Cutting a 14-site piece of the square lattice into fragments: lower bounds in the attractive Hubbard model

The sites, with one orbital each, lie on a square grid:

 1   2   3
 4   5   6   7
 8   9  10  11
    12  13  14

The 20 nearest-neighbour bonds are 1–2–3, 4–5–6–7, 8–9–10–11, 12–13–14, 1–4, 2–5, 3–6, 4–8, 5–9, 6–10, 7–11, 9–12, 10–13 and 11–14. The Hamiltonian is H = −t Σ hᵢⱼ + U Σ nᵢ↑nᵢ↓, where hᵢⱼ = Σσ (c†ᵢσ cⱼσ + h.c.) hops along a bond. Here t = 1 and U = −6, so energies are in units of t.

We bound E₀, the lowest energy of this finite lattice model with 14 electrons, using interacting pieces of at most six sites.

Bounds are rounded outwards (lower ones down, upper ones up). Gaps and percentages come from the printed numbers.

From above, the best determinant found gives −47.568 and a matrix-product state of bond dimension 200 gives E₀ ≤ −49.108, with a hopping energy of −12.5. For a lower bound, put xᵢ = nᵢ − 1 and qᵢ = xᵢ²/2. Since Σxᵢ = 0, the on-site terms equal −6Σqᵢ. If H is cut into pieces, E₀ is at least the sum of their lowest eigenvalues, each taken over all electron numbers N and spins S (Anderson's bound).

Start with the bonds. Each term is shared equally among those of the 20 pieces that contain it. Like pieces share a row.

piece | how many | N, S | energy ≥
−h₁₂ − 3q₁ − 2q₂ | 8 | 2, 0 | −3.6085
−h₂₅ − 2q₂ − (3/2)q₅ | 4 | 2, 0 | −3.0581
−h₃₆ − 3q₃ − (3/2)q₆ | 4 | 2, 0 | −3.4197
−h₅₆ − (3/2)(q₅ + q₆) | 4 | 2, 0 | −2.8861

So E₀ ≥ −8×3.6085 − 4×3.0581 − 4×3.4197 − 4×2.8861 = −66.3236. The pieces' ground states disagree: ⟨q₆⟩ is 0.338 in {5, 6} but 0.373 in {6, 7} (the symmetry-averaged trial state has 0.419). Moving a little of a term to the piece where it contributes the higher energy raises the sum.

The next table tunes the shares, then adds a free-electron piece that spans the whole graph (its minimum is −Σ|one-electron levels|), and then lets overlapping pieces trade terms Sᵢ·Sⱼ, xᵢxⱼ and longer hops that cancel in the sum.

pieces | how many | sites in each | equal | tuned | free piece | trades | gap/hopping energy | seconds
bonds | 20 | 2 | −66.33 | −66.18 | −57.62 | −57.62 | 68% | 0.2
stars (a site and its neighbours) | 14 | 3–5 | −54.88 | −52.00 | −52.00 | −51.86 | 22% | 1.1
connected triples | 42 | 3 | −57.79 | −55.99 | −54.67 | −54.67 | 44% | 1.1
squares | 7 | 4 | −52.43 | −52.32 | −52.32 | −52.32 | 26% | 0.4
connected sets of four | 87 | 4 | −57.06 | −52.20 | −52.20 | −51.69 | 21% | 9.5
fused squares (joined in pairs where they share a bond) | 8 | 6 | −51.65 | −50.71 | −50.71 | −50.63 | 12% | 6.4

For the fused squares, the three steps remove 37%, 0% and 3% of the equal shares' gap.

Here is a whole certificate on the fused squares, with the shares from the column “tuned” rounded. Copies are images under the symmetries of H. A piece's slack is its mean in the symmetry-averaged trial state less its bound.

piece | copies | N, S | energy ≥ | slack
−0.7(h₁₂ + h₂₅) − 0.3h₁₄ − 0.75h₂₃ − 0.45h₃₆ − 0.15h₄₅ − 0.25h₅₆ − 3q₁ − 5.9q₂ − 3.6q₃ + 0.2q₄ − 1.55q₅ − 0.35q₆ | 4 | 6, 0 | −8.511 | 0.185
−0.25h₂₃ − 0.15h₂₅ − 0.55h₃₆ − 0.4h₅₆ − 0.1h₅₉ − 0.2h₆,₁₀ − 0.05h₉,₁₀ − 0.3q₂ − 2.4q₃ − 1.2q₅ − 2.7q₆ + 0.05q₉ − 0.25q₁₀ | 4 | 6, 0 | −4.178 | 0.226

So E₀ ≥ −4×8.511 − 4×4.178 = −50.756. The slacks of all copies add up to 1.644, which is this certificate's gap up to rounding, and 55% of that lies in the piece on {2, 3, 5, 6, 9, 10} and its images. The best entry in the table of all the cuts gives −50.63 ≤ E₀ ≤ −49.108.